A lower bound worked in full for triplet H₂AlP, (4e, 4o)

The model geometry, chosen for the triplet, is planar C2v, with these bond lengths in Å: Al–P 2.34; each Al–H 1.59. Angle: H1–Al–H2 120°. H is the Coulomb Hamiltonian of 4 electrons in the 4 natural orbitals of a ³A₂ CASSCF/cc-pVDZ solution, with 13 inner orbitals (8 a₁, 2 b₁, 3 b₂) kept full.

Orbitals (C2v labels; main atomic weights; outer means beyond the valence shells):
1 (a₁): on P; P 3s 49%, P 3p 44%
2 (b₁): P 3pπ
3 (b₂): P 3p
4 (b₁): outer P d

With E_pq = Σ_σ a†_pσ a_qσ, and leaving out the constant energy of the nuclei and inner orbitals, H = Σ h_pq E_pq + ½ Σ (pq|rs)(E_pq E_rs − δ_qr E_ps). The integrals below, rounded to whole millihartrees (mEh), define this finite model, whose lower bounds say nothing about the continuum. Those not related to them by permutation symmetry are zero.
h₁₁ = −1660, h₂₂ = −1400, h₃₃ = −1415, h₄₄ = −954, h₂₄ = 172
(11|11) = 480, (22|22) = 391, (33|33) = 407, (44|44) = 411, (11|22) = 369, (11|33) = 381, (11|44) = 415, (22|33) = 355, (22|44) = 377, (33|44) = 352
(12|12) = 47, (13|13) = 53, (14|14) = 71, (23|23) = 21, (24|24) = 69, (34|34) = 9
(11|24) = −94, (12|14) = −52, (22|24) = −33, (23|34) = −3, (24|33) = −36, (24|44) = −59

Enclose its lowest triplet energy E by a trial state and a certificate short enough to check.

Energy bounds are rounded outwards (lower ones down, upper ones up), and floors on eigenvalues and the certificate's constant are rounded down. Gaps come from the printed energies.

The determinant Φ with occupations |2110⟩ and parallel open spins has E₀ = 2h₁₁ + h₂₂ + h₃₃ + (11|11) + 2(11|22) + 2(11|33) + (22|33) − (12|12) − (13|13) − (23|23) = −3921. These orthogonal functions have its spin:
E₄₁²Φ/2, with coupling to Φ (14|14) = 71, lies −2h₁₁ + 2h₄₄ − (11|11) + (44|44) − 2(11|22) − 2(11|33) + 2(22|44) + 2(33|44) + (12|12) + (13|13) − (24|24) − (34|34) = 1323 above it
E₂₁E₄₁Φ, with coupling to Φ (12|14) = −52, lies −2h₁₁ + h₂₂ + h₄₄ − (11|11) + (22|22) − 2(11|22) − 2(11|33) + (22|33) + 2(22|44) + (33|44) + (12|12) + (13|13) − (24|24) − (34|34) = 860 above it
On Φ and these, H − E₀ has the lower triangle [0; 71, 1323; −52, 44, 860]. The coefficients 1, −0.06, 0.06 give E ≤ −3921 − 7.218/1.0072 ≤ −3928.16. Full CI, which is numerically exact, gives E ≤ −3928.216, so the correlation energy E₀ − E is 7.216 mEh.

On 4 electrons, H is a sum over pairs of K = (h + h′)/3 + v, where h and h′ act on the pair's two electrons and v is their repulsion. A triplet has on average 2 singlet and 4 triplet pairs. Each costs at least K's lowest eigenvalue for its spin (the D condition). The normalized pair 11 has 2×(−1660)/3 + 480 = −626.7, and 12 has (−1660 − 1400)/3 + 369 ± 47. Here are K's blocks, as rounded lower triangles, each with a floor on its eigenvalues that was proved by exact elimination.
Singlet 11, 22, 24, 33, 44: [−626.7; 47.0, −542.3; −73.5, 34.4, −338.7; 53.0, 21.0, −4.2, −536.3; 71.0, 69.0, −2.4, 9.0, −225.0] ≥ −682.0
Singlet 12, 14: [−604.0; −88.7, −385.3] ≥ −635.5
Singlet 13: −591.0
Singlet 23, 34: [−562.3; 18.3, −428.7] ≥ −564.9
Triplet 12, 14: [−698.0; 15.3, −527.3] ≥ −699.4
Triplet 13: −697.0
Triplet 23, 34: [−604.3; −24.3, −446.7] ≥ −608.1
Triplet 24: at least −476.7
So E ≥ −2×682.0 − 4×699.4 = −4161.6, a gap of 3234% of the correlation energy.

Holes give the Q condition. The full shell has the Fock elements F₁₁ = −1660 + 480 + 2×369 − 47 + 2×381 − 53 + 2×415 − 71 = 979, F₂₂ = −1400 + 391 + 2×369 − 47 + 2×355 − 21 + 2×377 − 69 = 1056, F₃₃ = −1415 + 407 + 2×381 − 53 + 2×355 − 21 + 2×352 − 9 = 1085, F₄₄ = −954 + 411 + 2×415 − 71 + 2×377 − 69 + 2×352 − 9 = 1596 and F₂₄ = −125, and the energy tr(h + F) = −713. Its 4 holes have −F for h and the same repulsion, and form 2 singlet and 4 triplet pairs.
Singlet 11, 22, 24, 33, 44: [−172.7; 47.0, −313.0; −73.5, 12.3, −438.0; 53.0, 21.0, −4.2, −316.3; 71.0, 69.0, −24.5, 9.0, −653.0] ≥ −675.3
Singlet 12, 14: [−262.3; −104.3, −372.3] ≥ −435.3
Singlet 13: −254.0
Singlet 23, 34: [−337.7; 2.7, −532.7] ≥ −532.8
Triplet 12, 14: [−356.3; −0.3, −514.3] ≥ −514.4
Triplet 13: −360.0
Triplet 23, 34: [−379.7; −8.7, −550.7] ≥ −551.2
Triplet 24: −576.0
So E ≥ −713 − 2×675.3 − 4×576.0 = −4367.6, a gap of 6089%.

Subtracting squares first does better. Let γ_pq = ⟨E_pq⟩ and Γ_pq,rs = Σ_στ ⟨a†_pσ a†_qτ a_sτ a_rσ⟩ = Γ_qp,sr = Γ_rs,pq in a real state, so that ⟨H⟩ = Σ h_pq γ_pq + ½ Σ (pr|qs) Γ_pq,rs. ‖B‖² is ⟨B†B⟩ summed over any spin components, P†_pq = a†_p↑a†_q↓ + a†_q↑a†_p↓ (one term if p = q), and σ_pq = a†_p σ a_q with Pauli's matrices.
s₁ = ‖P†₁₂ − 0.69P†₁₄‖² = 2.9522 − 1.4761γ₁₁ − γ₂₂ − 0.4761γ₄₄ + 1.38γ₂₄ + Γ₁₂,₁₂ + Γ₁₂,₂₁ + 0.4761Γ₁₄,₁₄ + 0.4761Γ₁₄,₄₁ − 1.38Γ₁₂,₁₄ − 1.38Γ₁₂,₄₁
s₂ = ‖P†₁₁ + 0.27P†₃₃ − 0.07P†₂₄ + 0.06P†₄₄‖² = 1.0863 − γ₁₁ − 0.0049γ₂₂ − 0.0729γ₃₃ − 0.0085γ₄₄ + 0.0084γ₂₄ + 0.5Γ₁₁,₁₁ + 0.0049Γ₂₄,₂₄ + 0.0049Γ₂₄,₄₂ + 0.03645Γ₃₃,₃₃ + 0.0018Γ₄₄,₄₄ − 0.14Γ₁₁,₂₄ + 0.27Γ₁₁,₃₃ + 0.06Γ₁₁,₄₄ − 0.0378Γ₂₄,₃₃ − 0.0084Γ₂₄,₄₄ + 0.0162Γ₃₃,₄₄
s₃ = ‖P†₁₃‖² = 2 − γ₁₁ − γ₃₃ + Γ₁₃,₁₃ + Γ₁₃,₃₁
s₄ = ‖P†₁₁ + 0.29P†₂₂ − 0.07P†₂₄ + 0.06P†₄₄‖² = 1.0975 − γ₁₁ − 0.089γ₂₂ − 0.0085γ₄₄ + 0.049γ₂₄ + 0.5Γ₁₁,₁₁ + 0.04205Γ₂₂,₂₂ + 0.0049Γ₂₄,₂₄ + 0.0049Γ₂₄,₄₂ + 0.0018Γ₄₄,₄₄ + 0.29Γ₁₁,₂₂ − 0.14Γ₁₁,₂₄ + 0.06Γ₁₁,₄₄ − 0.0406Γ₂₂,₂₄ + 0.0174Γ₂₂,₄₄ − 0.0084Γ₂₄,₄₄
s₅ = ‖σ₁₁ − 0.65σ₄₄ + 0.35σ₂₄‖² = 3γ₁₁ + 1.635γ₄₄ − 3Γ₁₁,₁₁ + 1.3Γ₁₄,₁₄ + 2.6Γ₁₄,₄₁ − 0.245Γ₂₄,₂₄ − 0.1225Γ₂₄,₄₂ − 1.2675Γ₄₄,₄₄ − 0.7Γ₁₂,₁₄ − 1.4Γ₁₂,₄₁ + 1.365Γ₂₄,₄₄
s₆ = ‖E₂₃ + 0.33E₃₂‖² = 0.1089γ₂₂ + γ₃₃ + 1.1089Γ₂₃,₃₂ + 0.66Γ₂₂,₃₃
s₇ = ‖σ₁₄ + 0.07σ₂₁ − 0.06σ₄₁‖² = 0.0255γ₁₁ + 3γ₄₄ − 0.0098Γ₁₂,₁₂ − 0.0049Γ₁₂,₂₁ − 2.0072Γ₁₄,₁₄ − 1.0036Γ₁₄,₄₁ − 0.42Γ₁₁,₂₄ + 0.36Γ₁₁,₄₄ + 0.0168Γ₁₂,₁₄ + 0.0084Γ₁₂,₄₁
s₈ = ‖E₂₄ + 0.55E₃₃ − 0.28E₁₁‖² = 0.0784γ₁₁ + 0.3025γ₃₃ + γ₄₄ + 0.0784Γ₁₁,₁₁ − 0.308Γ₁₃,₁₃ + Γ₂₄,₄₂ + 0.3025Γ₃₃,₃₃ − 0.56Γ₁₂,₁₄ + 1.1Γ₂₃,₄₃
s₉ = ‖σ₄₄ + 0.83σ₁₁ − 0.5σ₂₄‖² = 2.0667γ₁₁ + 3.75γ₄₄ − 2.0667Γ₁₁,₁₁ − 1.66Γ₁₄,₁₄ − 3.32Γ₁₄,₄₁ − 0.5Γ₂₄,₂₄ − 0.25Γ₂₄,₄₂ − 3Γ₄₄,₄₄ + 0.83Γ₁₂,₁₄ + 1.66Γ₁₂,₄₁ + 3Γ₂₄,₄₄

In ⟨H⟩ − 52.7s₁ − 195s₂ − 58.1s₃ − 151s₄ − 25s₅ − 22.5s₆ − 96.1s₇ − 20s₈ − 2s₉, these coefficients change:
constant: −2.9522×52.7 − 1.0863×195 − 2×58.1 − 1.0975×151 ≥ −649.34
γ₁₁: −1660 + 1.4761×52.7 + 195 + 58.1 + 151 − 3×25 − 0.0255×96.1 − 0.0784×20 − 2.0667×2 ≈ −1261.26
γ₂₂: −1400 + 52.7 + 0.0049×195 + 0.089×151 − 0.1089×22.5 ≈ −1335.36
γ₃₃: −1415 + 0.0729×195 + 58.1 − 22.5 − 0.3025×20 ≈ −1371.23
γ₄₄: −954 + 0.4761×52.7 + 0.0085×195 + 0.0085×151 − 1.635×25 − 3×96.1 − 20 − 3.75×2 ≈ −1282.64
γ₂₄: 344 − 1.38×52.7 − 0.0084×195 − 0.049×151 ≈ 262.24
Γ₁₁,₁₁: 240 − 0.5×195 − 0.5×151 + 3×25 − 0.0784×20 + 2.0667×2 ≈ 144.57
Γ₁₂,₁₂: 369 − 52.7 + 0.0098×96.1 ≈ 317.24
Γ₁₂,₂₁: 47 − 52.7 + 0.0049×96.1 ≈ −5.23
Γ₁₃,₁₃: 381 − 58.1 + 0.308×20 = 329.06
Γ₁₃,₃₁: 53 − 58.1 = −5.1
Γ₁₄,₁₄: 415 − 0.4761×52.7 − 1.3×25 + 2.0072×96.1 + 1.66×2 ≈ 553.62
Γ₁₄,₄₁: 71 − 0.4761×52.7 − 2.6×25 + 1.0036×96.1 + 3.32×2 ≈ 84
Γ₂₂,₂₂: 195.5 − 0.04205×151 ≈ 189.15
Γ₂₃,₃₂: 21 − 1.1089×22.5 ≈ −3.95
Γ₂₄,₂₄: 377 − 0.0049×195 − 0.0049×151 + 0.245×25 + 0.5×2 ≈ 382.43
Γ₂₄,₄₂: 69 − 0.0049×195 − 0.0049×151 + 0.1225×25 − 20 + 0.25×2 ≈ 50.87
Γ₃₃,₃₃: 203.5 − 0.03645×195 − 0.3025×20 ≈ 190.34
Γ₄₄,₄₄: 205.5 − 0.0018×195 − 0.0018×151 + 1.2675×25 + 3×2 ≈ 242.56
Γ₁₁,₂₂: 47 − 0.29×151 = 3.21
Γ₁₁,₂₄: −104 + 0.14×195 + 0.14×151 + 0.42×96.1 ≈ −15.2
Γ₁₁,₃₃: 53 − 0.27×195 = 0.35
Γ₁₁,₄₄: 71 − 0.06×195 − 0.06×151 − 0.36×96.1 ≈ 15.64
Γ₁₂,₁₄: −188 + 1.38×52.7 + 0.7×25 − 0.0168×96.1 + 0.56×20 − 0.83×2 ≈ −89.85
Γ₁₂,₄₁: −104 + 1.38×52.7 + 1.4×25 − 0.0084×96.1 − 1.66×2 ≈ −0.4
Γ₂₂,₂₄: −66 + 0.0406×151 ≈ −59.87
Γ₂₂,₃₃: 21 − 0.66×22.5 = 6.15
Γ₂₂,₄₄: 69 − 0.0174×151 ≈ 66.37
Γ₂₃,₄₃: −72 − 1.1×20 = −94
Γ₂₄,₃₃: −6 + 0.0378×195 ≈ 1.37
Γ₂₄,₄₄: −118 + 0.0084×195 + 0.0084×151 − 1.365×25 − 3×2 ≈ −155.22
Γ₃₃,₄₄: 9 − 0.0162×195 ≈ 5.84
Sharing each, unrounded, among its equal moments gives new integrals, and a new K.
Singlet 11, 22, 24, 33, 44: [−551.71; 3.21, −511.94; −10.75, 19.48, −439.37; 0.35, 6.15, 0.97, −533.47; 15.64, 66.37, −47.95, 5.84, −369.97] ≥ −553.49
Singlet 12, 14: [−553.53; −1.42, −210.35] ≥ −553.54
Singlet 13: at least −553.54
Singlet 23, 34: [−551.15; −6.29, −523.63] ≥ −552.52
Triplet 12, 14: [−543.07; −1.02, −378.34] ≥ −543.08
Triplet 13: at least −543.34
Triplet 23, 34: [−543.25; 0.29, −541.63] ≥ −543.31
Triplet 24: at least −541.11
So E ≥ −649.34 − 2×553.54 − 4×543.34 = −3929.78, a gap of 22%, and with the short trial state −3929.78 ≤ E ≤ −3928.16.

What each square buys, with the weights optimized afresh each time:
square | E ≥ with those up to it | E ≥ with all but it
s₁ | −4125.7 | −4012.7
s₂ | −4076.1 | −3960.8
s₃ | −3971.3 | −3994.1
s₄ | −3953.2 | −3953.2
s₅ | −3944.6 | −3935.4
s₆ | −3937.3 | −3940.1
s₇ | −3934.5 | −3935.5
s₈ | −3929.2 | −3934.5
s₉ | −3929.2 | −3929.2

A semidefinite program over all squares of aa, a†a† and a†a (DQG) certifies −3929.000 (a gap of 11%, in 0.07 s). Adding T1 and T2′, the sums of two squares of cubic operators whose three-electron terms cancel, gives −3928.217 (exact but for rounding).